Casimir bounds for a Heisenberg magnet on the infinite diamond-decorated square lattice

Site i has spin sᵢ and spin vector Sᵢ (ħ = 1), for which its name also stands. Letters name the sites of a cell, subscripts give the cell's coordinates, and H is the sum of h over all translations. Enclose the ground-state energy per cell, e₀, for
  (a) h = a₀₀·b₀₀ + a₀₀·c₀₀ + a₁₀·b₀₀ + a₁₀·c₀₀ + a₀₀·d₀₀ + a₀₀·f₀₀ + a₀₁·d₀₀ + a₀₁·f₀₀ + 2b₀₀·c₀₀ + 2d₀₀·f₀₀, with all spins 1/2
  (b) h = a₀₀·b₀₀ + a₀₀·c₀₀ + a₁₀·b₀₀ + a₁₀·c₀₀ + a₀₀·d₀₀ + a₀₀·f₀₀ + a₀₁·d₀₀ + a₀₁·f₀₀ + 2b₀₀·c₀₀ + 2d₀₀·f₀₀, with spin 1/2 on site a; 1 on sites b, c, d and f
  (c) h = a₀₀·b₀₀ + a₀₀·c₀₀ + a₁₀·b₀₀ + a₁₀·c₀₀ + a₀₀·d₀₀ + a₀₀·f₀₀ + a₀₁·d₀₀ + a₀₁·f₀₀ + 3b₀₀·c₀₀ + 3d₀₀·f₀₀, with all spins 1/2
  (d) h = a₀₀·b₀₀ + a₀₀·c₀₀ + a₁₀·b₀₀ + a₁₀·c₀₀ + a₀₀·d₀₀ + a₀₀·f₀₀ + a₀₁·d₀₀ + a₀₁·f₀₀ + 3b₀₀·c₀₀ + 3d₀₀·f₀₀, with all spins 3/2

(a) Giving each term its own lowest eigenvalue, e₀ ≥ −9. Larger blocks can do better, and the addition of angular momenta solves some of them. Translates of a term count as the same term.

If the spins of two groups of sites add up to p ≥ q, the scalar product of their spin vectors is at least −q(p + 1). Allowing stars (a site with some of its neighbours), write h as the sum of the left sides in
  b₀₀·(a₀₀ + c₀₀ + a₁₀) ≥ −(1/2)·(5/2) = −5/4
  c₀₀·(a₀₀ + b₀₀ + a₁₀) ≥ −5/4
  d₀₀·(a₀₀ + f₀₀ + a₀₁) ≥ −5/4
  f₀₀·(a₀₀ + d₀₀ + a₀₁) ≥ −5/4
The shared terms add up: 1 + 1 = 2 for b₀₀·c₀₀, d₀₀·f₀₀. So e₀ ≥ −5.

Over all pairs of a group with total spin S, Σ Sᵢ·Sⱼ = [S(S+1) − Σ sᵢ(sᵢ+1)]/2. Allowing fully connected groups, write h as the sum of the left sides in
  a₀₀·b₀₀ + a₀₀·c₀₀ + b₀₀·c₀₀ ≥ (3/4 − 3·(3/4))/2 = −3/4
  a₀₀·d₀₀ + a₀₀·f₀₀ + d₀₀·f₀₀ ≥ −3/4
  b₀₀·c₀₀ + b₀₀·a₁₀ + c₀₀·a₁₀ ≥ −3/4
  d₀₀·f₀₀ + d₀₀·a₀₁ + f₀₀·a₀₁ ≥ −3/4
Here 1 + 1 = 2 for b₀₀·c₀₀, d₀₀·f₀₀. So e₀ ≥ −3.

For an upper bound, take the state, repeated in every cell, with
  the singlets b₀₀·c₀₀ = d₀₀·f₀₀ = −3/4
  a₀₀ᶻ = 1/2
A bond between separate factors of the state gives ⟨Sᵢᶻ⟩⟨Sⱼᶻ⟩. This gives ⟨h⟩ = 2·(−3/4) + 2·(−3/4) = −3. The bounds meet, so e₀ = −3.

(b) Term by term, e₀ ≥ −16.

Allowing stars, write h as the sum of the left sides in
  b₀₀·(a₀₀ + c₀₀ + a₁₀) ≥ −1·3 = −3
  c₀₀·(a₀₀ + b₀₀ + a₁₀) ≥ −3
  d₀₀·(a₀₀ + f₀₀ + a₀₁) ≥ −3
  f₀₀·(a₀₀ + d₀₀ + a₀₁) ≥ −3
Here 1 + 1 = 2 for b₀₀·c₀₀, d₀₀·f₀₀. So e₀ ≥ −12.

Allowing fully connected groups, write h as the sum of the left sides in
  a₀₀·b₀₀ + a₀₀·c₀₀ + b₀₀·c₀₀ ≥ (3/4 − 3/4 − 2·2)/2 = −2
  a₀₀·d₀₀ + a₀₀·f₀₀ + d₀₀·f₀₀ ≥ −2
  b₀₀·c₀₀ + b₀₀·a₁₀ + c₀₀·a₁₀ ≥ (3/4 − 2·2 − 3/4)/2 = −2
  d₀₀·f₀₀ + d₀₀·a₀₁ + f₀₀·a₀₁ ≥ −2
Here 1 + 1 = 2 for b₀₀·c₀₀, d₀₀·f₀₀. So e₀ ≥ −8.

For an upper bound, take the state, repeated in every cell, with
  the singlets b₀₀·c₀₀ = d₀₀·f₀₀ = −2
  a₀₀ᶻ = 1/2
This gives ⟨h⟩ = 2·(−2) + 2·(−2) = −8. The bounds meet, so e₀ = −8.

(c) Term by term, e₀ ≥ −21/2.

Allowing stars, write h as the sum of the left sides in
  b₀₀·c₀₀ ≥ −(1/2)·(3/2) = −3/4
  d₀₀·f₀₀ ≥ −3/4
  b₀₀·(a₀₀ + c₀₀ + a₁₀) ≥ −(1/2)·(5/2) = −5/4
  c₀₀·(a₀₀ + b₀₀ + a₁₀) ≥ −5/4
  d₀₀·(a₀₀ + f₀₀ + a₀₁) ≥ −5/4
  f₀₀·(a₀₀ + d₀₀ + a₀₁) ≥ −5/4
Here 1 + 1 + 1 = 3 for b₀₀·c₀₀, d₀₀·f₀₀. So e₀ ≥ −13/2 = −6.5.

Allowing fully connected groups, write h as the sum of the left sides in
  b₀₀·c₀₀ ≥ −3/4
  d₀₀·f₀₀ ≥ −3/4
  a₀₀·b₀₀ + a₀₀·c₀₀ + b₀₀·c₀₀ ≥ (3/4 − 3·(3/4))/2 = −3/4
  a₀₀·d₀₀ + a₀₀·f₀₀ + d₀₀·f₀₀ ≥ −3/4
  b₀₀·c₀₀ + b₀₀·a₁₀ + c₀₀·a₁₀ ≥ −3/4
  d₀₀·f₀₀ + d₀₀·a₀₁ + f₀₀·a₀₁ ≥ −3/4
Here 1 + 1 + 1 = 3 for b₀₀·c₀₀, d₀₀·f₀₀. So e₀ ≥ −9/2 = −4.5.

For an upper bound, take the state, repeated in every cell, with
  the singlets b₀₀·c₀₀ = d₀₀·f₀₀ = −3/4
  a₀₀ᶻ = 1/2
This gives ⟨h⟩ = 3·(−3/4) + 3·(−3/4) = −9/2 = −4.5. The bounds meet, so e₀ = −9/2 = −4.5.

(d) Term by term, e₀ ≥ −105/2.

Allowing stars, write h as the sum of the left sides in
  b₀₀·c₀₀ ≥ −(3/2)·(5/2) = −15/4
  d₀₀·f₀₀ ≥ −15/4
  b₀₀·(a₀₀ + c₀₀ + a₁₀) ≥ −(3/2)·(11/2) = −33/4
  c₀₀·(a₀₀ + b₀₀ + a₁₀) ≥ −33/4
  d₀₀·(a₀₀ + f₀₀ + a₀₁) ≥ −33/4
  f₀₀·(a₀₀ + d₀₀ + a₀₁) ≥ −33/4
Here 1 + 1 + 1 = 3 for b₀₀·c₀₀, d₀₀·f₀₀. So e₀ ≥ −81/2 = −40.5.

Allowing fully connected groups, write h as the sum of the left sides in
  b₀₀·c₀₀ ≥ −15/4
  d₀₀·f₀₀ ≥ −15/4
  a₀₀·b₀₀ + a₀₀·c₀₀ + b₀₀·c₀₀ ≥ (3/4 − 3·(15/4))/2 = −21/4
  a₀₀·d₀₀ + a₀₀·f₀₀ + d₀₀·f₀₀ ≥ −21/4
  b₀₀·c₀₀ + b₀₀·a₁₀ + c₀₀·a₁₀ ≥ −21/4
  d₀₀·f₀₀ + d₀₀·a₀₁ + f₀₀·a₀₁ ≥ −21/4
Here 1 + 1 + 1 = 3 for b₀₀·c₀₀, d₀₀·f₀₀. So e₀ ≥ −57/2 = −28.5. Allowing bipartite blocks (two groups with every bond between them) gains nothing.

For an upper bound, take the state, repeated in every cell, with
  the singlets b₀₀·c₀₀ = d₀₀·f₀₀ = −15/4
  a₀₀ᶻ = 3/2
This gives ⟨h⟩ = 3·(−15/4) + 3·(−15/4) = −45/2 = −22.5.

Hence −28.5 ≤ e₀ ≤ −22.5, a gap of 27% of the trial energy's depth below the spectrum's mean (at 0).